A sum of squares for a Heisenberg magnet on an infinite chain of period four

Site i has spin sᵢ and spin vector Sᵢ (ħ = 1). H is the sum of h over all shifts of the site numbers by multiples of 4. Enclose the ground-state energy per cell, e₀, for
  (a) h = S₁·S₂ + 2S₂·S₃ + 2S₃·S₄ + 2S₄·S₅, with all spins 1/2
  (b) h = 2S₁·S₂ + 2S₂·S₃ + 3S₃·S₄ + 2S₄·S₅, with all spins 1/2
  (c) h = S₁·S₂ + 4S₂·S₃ + 4S₃·S₄ + 2S₄·S₅, with all spins 1/2

Bounds are rounded outwards (lower ones down, upper ones up). Percentages come from the rounded numbers as printed.

(a) The aim is to write the energy as a constant plus squares A†A, whose means cannot be negative. Write [i j] for 4Sᵢ·Sⱼ. For spins ½, [i j]² = 3 − 2[i j] and [i j][j k] + [j k][i j] = 2[i k]. H is unchanged by shifts. Average the ground state over them, and write ≃ between operators that then have equal means. Let K = 4h = [1 2] + 2[2 3] + 2[3 4] + 2[4 5], and take
  A₁ = 10 + 3[2 3] + 2[3 4]
    A₁² = 139 + 42[2 3] + 32[3 4] + 12[2 4]
  A₂ = 2[2 3] + 7[2 4] + 2[3 4]
    A₂² = 171 + 20[2 3] + 20[3 4] − 90[2 4]
  A₃ = 11 + 3[4 5] + 2[5 6]
    A₃² = 160 + 48[4 5] + 36[5 6] + 12[4 6] ≃ 160 + 48[4 5] + 36[1 2] + 12[4 6]
  A₄ = 8 + 5[3 4] + 9[3 5] + 3[4 5]
    A₄² = 409 + 84[3 4] + 12[3 5] + 120[4 5]
Let W = 8A₁² + A₂² + 5A₃² + A₄², and compare it with the energy term by term:
operator | coefficient in W | in 180K
[1 2] | 5·36 = 180 | 180
[2 3] | 8·42 + 20 = 356 | 360
[3 4] | 8·32 + 20 + 84 = 360 | 360
[4 5] | 5·48 + 120 = 360 | 360
[2 4] | 8·12 − 90 = 6 | 0
[4 6] | 5·12 = 60 | 0
[3 5] | 12 | 0
1 | 8·139 + 171 + 5·160 + 409 = 2492 | 0
So 180K ≃ W − 2492 + 4[2 3] − 6[2 4] − 60[4 6] − 12[3 5]. As ⟨W⟩ ≥ 0 and each bracket is −3 or 1, 4e₀ ≥ (−2492 − 12 − 6 − 60 − 12)/180 = −1291/90 ≥ −14.3445.

For an upper bound, take the state, repeated every four sites, with
  the singlets S₂·S₃ = S₄·S₅ = −3/4
A bond between separate factors of the state gives ⟨Sᵢᶻ⟩⟨Sⱼᶻ⟩. This gives ⟨h⟩ = 2·(−3/4) + 2·(−3/4) = −3.

Hence −3.5862 ≤ e₀ ≤ −3, a gap of 20% of the trial energy's depth below the spectrum's mean (at 0). A ring of 12 sites gives −3.300 (uncertified).

(b) Average as before. Let K = 4h = 2[1 2] + 2[2 3] + 3[3 4] + 2[4 5], and take
  A₁ = 4 + [3 4] + [4 5]
    A₁² = 22 + 6[3 4] + 6[4 5] + 2[3 5]
  A₂ = 11 + 2[2 3] + 3[3 4]
    A₂² = 160 + 36[2 3] + 48[3 4] + 12[2 4]
  A₃ = 9 + 2[4 5] + [4 6] + 3[5 6]
    A₃² = 123 + 34[4 5] + 28[4 6] + 40[5 6] ≃ 123 + 34[4 5] + 28[4 6] + 40[1 2]
Let W = 9A₁² + 10A₂² + 9A₃²:
operator | in W | in 180K
[1 2] | 9·40 = 360 | 360
[2 3] | 10·36 = 360 | 360
[3 4] | 9·6 + 10·48 = 534 | 540
[4 5] | 9·6 + 9·34 = 360 | 360
[3 5] | 9·2 = 18 | 0
[2 4] | 10·12 = 120 | 0
[4 6] | 9·28 = 252 | 0
1 | 9·22 + 10·160 + 9·123 = 2905 | 0
So 180K ≃ W − 2905 + 6[3 4] − 18[3 5] − 120[2 4] − 252[4 6]. Thus 4e₀ ≥ (−2905 − 18 − 18 − 120 − 252)/180 = −3313/180 ≥ −18.4056.

For an upper bound, take the state, repeated every four sites, with
  the singlets S₁·S₂ = S₃·S₄ = −3/4
This gives ⟨h⟩ = 2·(−3/4) + 3·(−3/4) = −15/4 = −3.75.

Hence −4.6014 ≤ e₀ ≤ −3.75, a gap of 23% of the trial energy's depth below the spectrum's mean (at 0). A ring of 12 sites gives −4.150.

(c) Average as before. Let K = 4h = [1 2] + 4[2 3] + 4[3 4] + 2[4 5], and take
  A₁ = 2 + [3 4] + 2[3 5] + [4 5]
    A₁² = 22 + 6[3 4] + 2[3 5] + 6[4 5]
  A₂ = 11 + 3[2 3] + 2[3 4]
    A₂² = 160 + 48[2 3] + 36[3 4] + 12[2 4]
  A₃ = 11 + 2[1 2] + 3[2 3]
    A₃² = 160 + 36[1 2] + 48[2 3] + 12[1 3]
Let W = 12A₁² + 2A₂² + A₃²:
operator | in W | in 36K
[1 2] | 36 | 36
[2 3] | 2·48 + 48 = 144 | 144
[3 4] | 12·6 + 2·36 = 144 | 144
[4 5] | 12·6 = 72 | 72
[3 5] | 12·2 = 24 | 0
[2 4] | 2·12 = 24 | 0
[1 3] | 12 | 0
1 | 12·22 + 2·160 + 160 = 744 | 0
So 36K ≃ W − 744 − 24[3 5] − 24[2 4] − 12[1 3]. Thus 4e₀ ≥ (−744 − 24 − 24 − 12)/36 = −67/3 ≥ −22.3334.

For an upper bound, take the state, repeated every four sites, with
  S₂ + S₄ (spin 1) and S₃ + S₅ (spin 1) coupled to spin 0, with scalar product −2
In a group of sites at its largest spin p, Sᵢ acts as sᵢ/p times the group's spin, and an inner bond gives sᵢsⱼ. This gives ⟨h⟩ = 4·(−1/2) + 4·(−1/2) + 2·(−1/2) = −5.

Hence −5.5834 ≤ e₀ ≤ −5, a gap of 12% of the trial energy's depth below the spectrum's mean (at 0). A ring of 12 sites gives −5.203.